Intensity-dependent Rabi model: lowest level of a sector

A doublet (σz = ±1, σ₊ = σ₋† = |↑⟩⟨↓|) couples to an untruncated oscillator a. In units of a's quantum,
H = a†a + σz + 0.2(a√(a†a) + √(a†a)a†)(σ₊ + σ₋).
Enclose the lowest energy E among the states that H connects to |0,↓⟩ (no quanta).

Bounds are rounded outwards (lower ones down, upper ones up). Gaps, misses and percentage errors come from the printed numbers.

a√(a†a)σ₊ annihilates |0,↓⟩, and √(a†a)a†σ₊ and √(a†a)a†σ₋ alternately generate |0,↓⟩, |1,↑⟩, |2,↓⟩, |3,↑⟩, |4,↓⟩, …. In this chain d(n) = ⟨n|H|n⟩ and β(n) = ⟨n−1|H|n⟩², counting sites from 0.
|2j,↓⟩: d(2j) = 2j − 1, β(2j) = 0.04(2j)².
|2j+1,↑⟩: d(2j+1) = (2j+1) + 1 = 2j + 2, β(2j+1) = 0.04(2j+1)².
Thus d = −1, 2, 1, 4, 3, 6, 5, 8, … and β = 0, 0.04, 0.16, 0.36, 0.64, 1, 1.44, 1.96, ….

For any weight q > 0, a link can lower the energy by at most qψ(n)² + (β/q)ψ(n−1)², by a completed square. So H ≥ diag R, with R(n) = d(n) − q(n) − β(n+1)/q(n+1) and q(0) = 0. The weights q(2j) = 0.8(2j) and q(2j+1) = 0.8(2j+1) give
R(2j) = 2j − 1 − 0.8(2j) − 0.05(2j+1) = 0.3j − 1.05,
R(2j+1) = 2j + 2 − 0.8(2j+1) − 0.05(2j+2) = 0.3j + 1.1.
So R = −1.05, 1.1, −0.75, 1.4, −0.45, … and E ≥ R(0) = −1.05.

Now keep sites 0 to 3 exact. Beyond site 3, R(n) ≥ R(4) = −0.45 ≥ x = −1.0138, so there the pivots of H − x, eliminated inwards by p(n) = d(n) − x − β(n+1)/p(n+1), are at least q(n). From q(4) = 3.2, rounding down:
p(3): 5.0138 − 0.64/3.2 → 4.8138
p(2): 2.0138 − 0.36/4.8138 → 1.939
p(1): 3.0138 − 0.16/1.939 → 2.9312
p(0): 0.0138 − 0.04/2.9312 → 0.0001
All are positive, so E ≥ −1.0138. The state ψ = (100, −7, 1) has Σψ² = 10050 and Σdψ² = −10000 + 98 + 1 = −9901, and the links subtract 2(700√0.04 + 7√0.16) ≥ 285.6, so ⟨H⟩ ≤ (−9901 − 285.6)/10050 ≤ −1.0135.

The coupling lowers the level by S = d(0) − E ≈ 0.0136. Each row is a separate certificate, whose pivots keep more digits than the worked ones.
last site kept | lower (pivots) | upper (chain cut there) | gap/S | time
1 | −1.01373 | −1.01327 | 0.034 | 3 ms
2 | −1.013663 | −1.013632 | 0.0023 | 3 ms
3 | −1.01364665 | −1.01364605 | 4.4e-5 | 3 ms
4 | −1.013646552 | −1.013646519 | 2.4e-6 | 3 ms

The bound −1.05 misses by 267% of S, of which 28% is ⟨R⟩ − R(0) and 72% the dropped squares. Uncertified, ⟨a†a⟩ ≈ 0.00504 and ⟨σz⟩ ≈ −0.991.

Second-order perturbation theory about site 0 gives −1 − 0.04/3 ≈ −1.01333, which is too high by 2.3% of S. Fourth order adds (0.04/3²)(0.04/3 − 0.16/2) ≈ −0.00030, and the sum, −1.01363, is too high by 0.12% of S. Without the odd links (rotating-wave approximation) the lowest level is the unpaired |0,↓⟩, at −1, which is too high by 100% of S.

With the couplings scaled by λ, new round weights, and the miss and S taken from each row's upper bound:
λ | bound from the least R | E | its miss/S
0.25 | −1.003125 | [−1.000835, −1.000834] | 275%
0.5 | −1.01250 | [−1.00336, −1.00335] | 273%
1.5 | −1.1000 | [−1.0318, −1.0317] | 215%
2 | −1.2000 | [−1.0596, −1.0595] | 236%